Spin-polarized electrons in the n = 2 Landau level at ν = 2/7 with Rytova–Keldysh repulsion: bounds in the thermodynamic limit

Spin-polarized electrons are restricted to the n = 2 Landau level of the infinite plane, at filling ν = 2/7. In units of the magnetic length ℓ and e²/ℓ, the potential's Fourier transform is 2πf(q)/q with f = 1/(1 + q), the level's form factor is F(q) exp(−q²/4) with F = 1 − q² + (1/8) q⁴, and a uniform background cancels the q = 0 term. Bound e, the least energy per particle of a translation-invariant state.

Bounds are rounded outwards (lower ones down, upper ones up). Gaps come from the printed numbers.

A full level has the exchange energy −X, with X = ½∫ f F² exp(−q²/2) dq ≈ 0.24113 (rounded up), and uniform Hartree–Fock has e₀ = −νX ≈ −0.0689. Fourier components b_G of the local filling add Σ b_G² U(G)/(2ν), where U is the direct minus the exchange potential. These periodic states (the crystals are triangular), averaged over translations, bound e from above. Each shows its first shells with |b_G| > 0.002, with U at the unrounded G, and r collects the other shells and the rounding.
Stripes of wave number 1, G ≈ 1.00, 2.00, 3.00: e₀ + (7/4)·[2·0.249²·(−0.389) + 2·0.155²·(−0.326) + 2·0.046²·(−0.302) + r] ≤ −0.189, with r ≈ −0.0035.
Electron crystal, G ≈ 1.44, 2.49, 2.88: e₀ + (7/4)·[6·0.170²·(−0.344) + 6·0.060²·(−0.321) + 6·0.036²·(−0.306) + r] ≤ −0.190, with r ≈ −0.0003.
Two-electron bubbles, G ≈ 1.02, 1.76, 2.04: e₀ + (7/4)·[6·0.163²·(−0.390) + 6·0.029²·(−0.325) + 6·0.004²·(−0.326) + r] ≤ −0.2013, with r ≈ −0.01183.
Three-electron bubbles, G ≈ 0.83, 1.44, 1.66: e₀ + (7/4)·[6·0.162²·(−0.346) + 6·0.024²·(−0.344) + 6·0.009²·(−0.327) + r] ≤ −0.188, with r ≈ −0.0125.

The pair projector on relative angular momentum m has the Fourier transform 4π L_m(q²) exp(−q²/2), with Laguerre's L_m. A positive-definite interaction costs at least its Hartree energy less its self-energy, which for that projector is ν − (−1)^m per particle. Pairs with even m don't occur, so their energies can be changed freely, and the others can be lowered. So add any pair energies w_m with w_m ≤ 0 for odd m and P(q) = f F² + 2q Σ w_m L_m(q²) ≥ 0 for q ≥ 0. Then e ≥ −X − (5/7) Σ_even w_m + (9/7) Σ_odd w_m.
With w₀, …, w₆ = −0.0232, 0, −0.0116, −0.0072, −0.0162, −0.0045, 0.0001, Σ w_m L_m(x) = −0.0626 + 0.1315 x − 0.1739 x²/2! + 0.115 x³/3! − 0.0372 x⁴/4! + 0.0039 x⁵/5! + 0.0001 x⁶/6!, at x = q². An exact root count shows P ≥ 0, with local minima of 0.00013 at q ≈ 1.09, 0.0040 at q ≈ 2.39 and 0.23 at q ≈ 3.68. So e ≥ −0.24113 + (−5/7)·(−0.0509) + (9/7)·(−0.0117) ≥ −0.2199.

The table gives the best such bound, with w_m to six places, as more m are used, so its rows are separate certificates that can beat the more coarsely rounded working above. It also describes the dual optimum (uncertified): the rings where P = 0, which carry all its structure factor, and its pairs per particle in each channel, which would be 4/7 without correlations.
m ≤ | e ≥ | gap | first rings, q | pairs, m = 1, 3, … | time
0 | −0.2412 | 30% | – | – | 50 ms
2 | −0.2412 | 30% | – | – | 0.1 s
4 | −0.2412 | 30% | – | – | 0.1 s
6 | −0.2194 | 14% | 1.09, 2.40, 3.72 | 0.53, 0, 0 | 60 ms
8 | −0.2170 | 12% | 1.12, 2.30, 3.41 | 0.45, 0, 0, 0 | 0.2 s
12 | −0.2170 | 12% | 1.11, 2.29, 3.40 | 0.46, 0, 0, 0 | 0.4 s
20 | −0.2168 | 12% | 1.10, 2.27, 3.34 | 0.47, 0, 0, 0.04 | 0.4 s
32 | −0.2168 | 12% | 1.11, 2.26, 3.26 | 0.47, 0, 0, 0.13 | 1 s
So −0.2168 ≤ e ≤ −0.2013, with the lower bound from the row m ≤ 20, whose own certificate isn't printed. Gaps are shares of e₀ − (−0.2013) = 0.1324, and include the trial state's error.

Other fillings, with m ≤ 20:
ν | e ≥ | e ≤ | best state tried
1/6 | −0.2050 | −0.1922 | electron crystal
1/4 | −0.2137 | −0.1974 | two-electron bubbles
1/3 | −0.2206 | −0.2033 | two-electron bubbles
2/5 | −0.2252 | −0.2059 | three-electron bubbles
1/2 | −0.2287 | −0.2101 | three-electron bubbles